Temple and Schur bounds for Mn₄ as a centred triangle

Site 1 is Mn⁴⁺ (s = 3/2); sites 2, 3, 4 are Mn³⁺ (s = 2). H = Σ J Sᵢ·Sⱼ over 6 bonds (model values, cm⁻¹):
J = 24 on 1–4
J = 20 on 1–2
J = 18 on 1–3
J = −8 on 2–3, 2–4, 3–4
Bound E(S), the lowest energy of total spin S, and find the ground state's spin.

Bounds are rounded outwards (lower ones down, upper ones up), and the squared elements w and the terms of Schur's sum are rounded up. Errors and differences come from the printed numbers.

With S(…) summing spins, H is H₀ = −8 S₂·S₄ − 8 S(2,4)·S₃ + 20 S₁·S(2,3,4) plus V = −2 S₁·S₃ + 4 S₁·S₄. If S(2,4) and S(2,3,4) have spins a and b, H₀ has Kambe's levels ε = −14 b(b+1) + 10 S(S+1) + 34.5. Piece by piece,
  −2 S₁·S₃ ≥ −2×(3/2)×2 = −6
  4 S₁·S₄ ≥ −4×(3/2)×(2 + 1) = −18
So V ≥ −6 − 18 = −24.

By Weyl, a sector's nth level is at least its nth ε − 24; ρ is this bound for n = 2. Its first Kambe state has ⟨H⟩ = η ≥ E, where each bond of V adds J × projection factors × the dot product of the groups it joins. V's squared elements w to other states follow from 6j symbols, and only nonzero ones are listed. Temple gives E ≥ η − Σw/(ρ − η) if η < ρ. The Schur complement gives E ≥ L if L < ρ and Σ w/(ε − 24 − L) ≤ η − L.

S = 9/2, 10 multiplets: (a, b) = (4, 6) at ε = −306, (3, 5) at −138, (4, 5) at −138, (2, 4) at 2, …
  η = −306 − 2×(1/3)×(−21/2) + 4×(1/3)×(−21/2) = −313, and ρ = −162.
  To (3, 5) at −138: w = 4²×117/88 < 21.273
  To (4, 5) at −138: w = (−2×2 − 4)²×39/88 < 28.364
  Temple: E ≥ −313 − 49.637/151 ≥ −313.329.
  Schur: L = −313.329 works, as 21.273/151.329 + 28.364/151.329 ≤ 0.14058 + 0.18744 = 0.32802 ≤ 0.329.

S = 7/2, 14 multiplets: (a, b) = (3, 5) at ε = −228, (4, 5) at −228, (2, 4) at −88, (3, 4) at −88, …
  η = −228 − 2×(2/5)×(−9) + 4×(3/10)×(−9) = −231.6. The lowest ε is degenerate, so Weyl's E ≥ −252 stands.

Diagonalization certifies −313.28742 ≤ E(9/2) ≤ −313.28741. Errors from that upper end, relative to η − E ≈ −313 + 313.28741 = 0.28741, with Schur and Ritz keeping the lowest Kambe states exactly:
  Weyl: ≥ −330 (5815%)
  Temple: ≥ −313.329 (14%)
  1 state: ≥ −313.329 (14%), ≤ −313 (100%)
  3 states: ≥ −313.28748 (0.024%), ≤ −313.28669 (0.25%)
  6 states: ≥ −313.28742 (<0.01%), ≤ −313.28741 (<0.01%)
Second-order perturbation theory, −313 − 21.273/168 − 28.364/168 ≈ −313.2955, is too low by 2.8% of η − E.

For other spins Weyl gives E(11/2) ≥ −220 from (4, 6), E(5/2) ≥ −182 from (2, 4), E(3/2) ≥ −120 from (1, 3), and no less for the rest. So S = 9/2 is lowest, by between −252 + 313.28741 = 61.28741 and −231.6 + 313.28742 = 81.68742 cm⁻¹.